The Ising ferromagnet in a field on a three-dimensional net with coordination 3, 4 and 5, from its Lee–Yang zeros

The infinite net has sites A, B, C and D in each cell (r₁,r₂,r₃). The bonds are A–B, A–B(1,0,0), A–D, A–D(0,0,−1), B–C, C–D, C–D(−1,0,0), C–D(0,1,0) and their translates, where a bare letter means cell 0. Relative to all spins up, each bond of unlike spins has weight u = e^(−2βJ) = 1/2, and each down spin z = e^(−2βh) = 1/2. Bound p = lim (ln Z)/N per site.

Bounds, including that on the zeros' angle, are rounded outwards (lower ones down, upper ones up). Gaps come from the printed numbers.

By Lee and Yang all zeros lie at z = e^(iθ), so p is the mean of g(x) = ½ ln(1/4 + (1/2)x) over x = 2 − 2cos θ in [0, 4], and g's derivatives alternate in sign. The cluster expansion p = Σ bₖzᵏ gives cₖ = ⟨cos kθ⟩ = −k bₖ, and then ⟨x⟩ = 2 − 2c₁, ⟨x²⟩ = 6 − 8c₁ + 2c₂, and so on.

A cell has one site of coordination 3, two sites of coordination 4 and one site of coordination 5, eight bonds, no triangles and two four-rings. Expanding the density of down spins on Weitz's tree of self-avoiding walks gives, per cell of four sites:
4b₁ = u³ + 2u⁴ + u⁵, so c₁ = −9/128
4b₂ = 3u⁵ − (1/2)u⁶ + 2u⁷ − u⁸ − 5u⁹ − (1/2)u¹⁰, so c₂ = −179/4096
4b₃ = u⁶ + 3u⁷ + 2u⁸ + (4/3)u⁹ − 6u¹⁰ − 19u¹¹ − (16/3)u¹² + 15u¹³ + 9u¹⁴ + (1/3)u¹⁵, so c₃ ≈ −0.02657
4b₄ = 6u⁸ + u⁹ + (25/2)u¹⁰ − (249/4)u¹² − 38u¹³ + 3u¹⁴ + 74u¹⁵ + (215/2)u¹⁶ − 23u¹⁷ − (135/2)u¹⁸ − 14u¹⁹ − (1/4)u²⁰, so c₄ ≈ −0.02138
4b₅ = 3u⁹ + 14u¹⁰ + 19u¹¹ + 11u¹² − 71u¹³ − 202u¹⁴ − (459/5)u¹⁵ + 168u¹⁶ + 396u¹⁷ + 490u¹⁸ − 160u¹⁹ − (4053/5)u²⁰ − 296u²¹ + 310u²² + 201u²³ + 20u²⁴ + (1/5)u²⁵, so c₅ ≈ −0.01754
4b₆ = u⁹ + 22u¹¹ + (51/2)u¹² + 88u¹³ − (123/2)u¹⁴ − 563u¹⁵ − 339u¹⁶ − 47u¹⁷ + (2266/3)u¹⁸ + 2637u¹⁹ + 1439u²⁰ − (6976/3)u²¹ − (9717/2)u²² − 2643u²³ + (11402/3)u²⁴ + 4523u²⁵ − (567/2)u²⁶ − (4997/3)u²⁷ − (957/2)u²⁸ − 27u²⁹ − (1/6)u³⁰, so c₆ ≈ −0.01536
The next cₖ are about −0.0128, −0.0114, −0.0102, −0.00927, −0.00846.

For k = 0, 1, …, the moments mₖ = ⟨xᵏ⟩ begin 1, 137/64, 13261/2048, 1418075/65536, then about 75.8101, 273.042. The means of (4 − x)xᵏ begin 119/64, 4275/2048, 279333/65536, then about 10.7423, 30.1986. These means, and the rules and series below, use the unrounded cₖ.

A Gauss, Radau or Lobatto rule replaces the spectrum by a few weighted nodes with the same moments up to order K, fixing none, one or both ends of x's range as nodes. The others are the roots of a polynomial that is orthogonal under the weight which vanishes at those ends. The rule integrates a Hermite interpolant of g, whose remainder has one sign, so rules with a node at 0 give lower bounds and the others upper bounds.
K = 1: Lobatto gives (119/256) g(0) + (137/256) g(4) ≈ −0.3222 + 0.2170, so p ≥ −0.106.
   Gauss gives g(137/64), so p ≤ 0.139.
K = 2: Radau gives 0.2923 g(0) + 0.7077 g(3.025) ≈ −0.2026 + 0.2005, so p ≥ −0.003.
   Radau gives 0.64621 g(1.1226) + 0.3538 g(4) ≈ −0.0676 + 0.1435, so p ≤ 0.076.
K = 3: Lobatto gives 0.2093 g(0) + 0.5221 g(2.042) + 0.2686 g(4) ≈ −0.1451 + 0.0626 + 0.1089, so p ≥ 0.026.
   Gauss, from the roots of 3969536x² − 16310288x + 9211077, gives 0.4687 g(0.6759) + 0.5313 g(3.433) ≈ −0.124 + 0.180, so p ≤ 0.056.
K = 4: Radau, from the roots of x² − 5.0481x + 5.1615, gives 0.1609 g(0) + 0.4092 g(1.424) + 0.4299 g(3.624) ≈ −0.112 − 0.008 + 0.156, so p ≥ 0.036.
   Radau, from the roots of x² − 3.10455x + 1.19297, gives 0.36382 g(0.44928) + 0.4221 g(2.655) + 0.2141 g(4) ≈ −0.1356 + 0.0962 + 0.0868, so p ≤ 0.048.

Gaps are relative to the last row's midpoint, p ≈ 0.0422, and K = 9 is skipped.
K | p ≥ | p ≤ | gap/p
5 | 0.0397 | 0.0445 | 11%
6 | 0.0411 | 0.0432 | 5.0%
7 | 0.04177 | 0.04265 | 2.1%
8 | 0.04203 | 0.04242 | 0.92%
10 | 0.042192 | 0.042272 | 0.19%
11 | 0.042214 | 0.042251 | 0.088%
These rules and 11 exact moments took 9 s. Up to K = 2 the lower rules don't beat the trivial p ≥ 0. The cluster expansion begins 9/256 + 179/32768 + 1161/1048576 + 89687/268435456 ≈ 0.04206. Over a range of z, until the bounds grow wide, K = 8 gives:
z | p ≥ | p ≤
1/10 | 0.007259 | 0.007260
1/4 | 0.019106 | 0.019108
1/2 | 0.04203 | 0.04242
3/4 | 0.064 | 0.079

The magnetization is M = ⟨(3/4)/(1/4 + (1/2)x)⟩. That function's derivatives have the opposite signs, so the K = 11 rules swap sides and give 0.89617 ≤ M ≤ 0.89703. The lowest node of the upper rule for p, x = 0.0861, proves that zeros come within 0.295 radians of z = 1.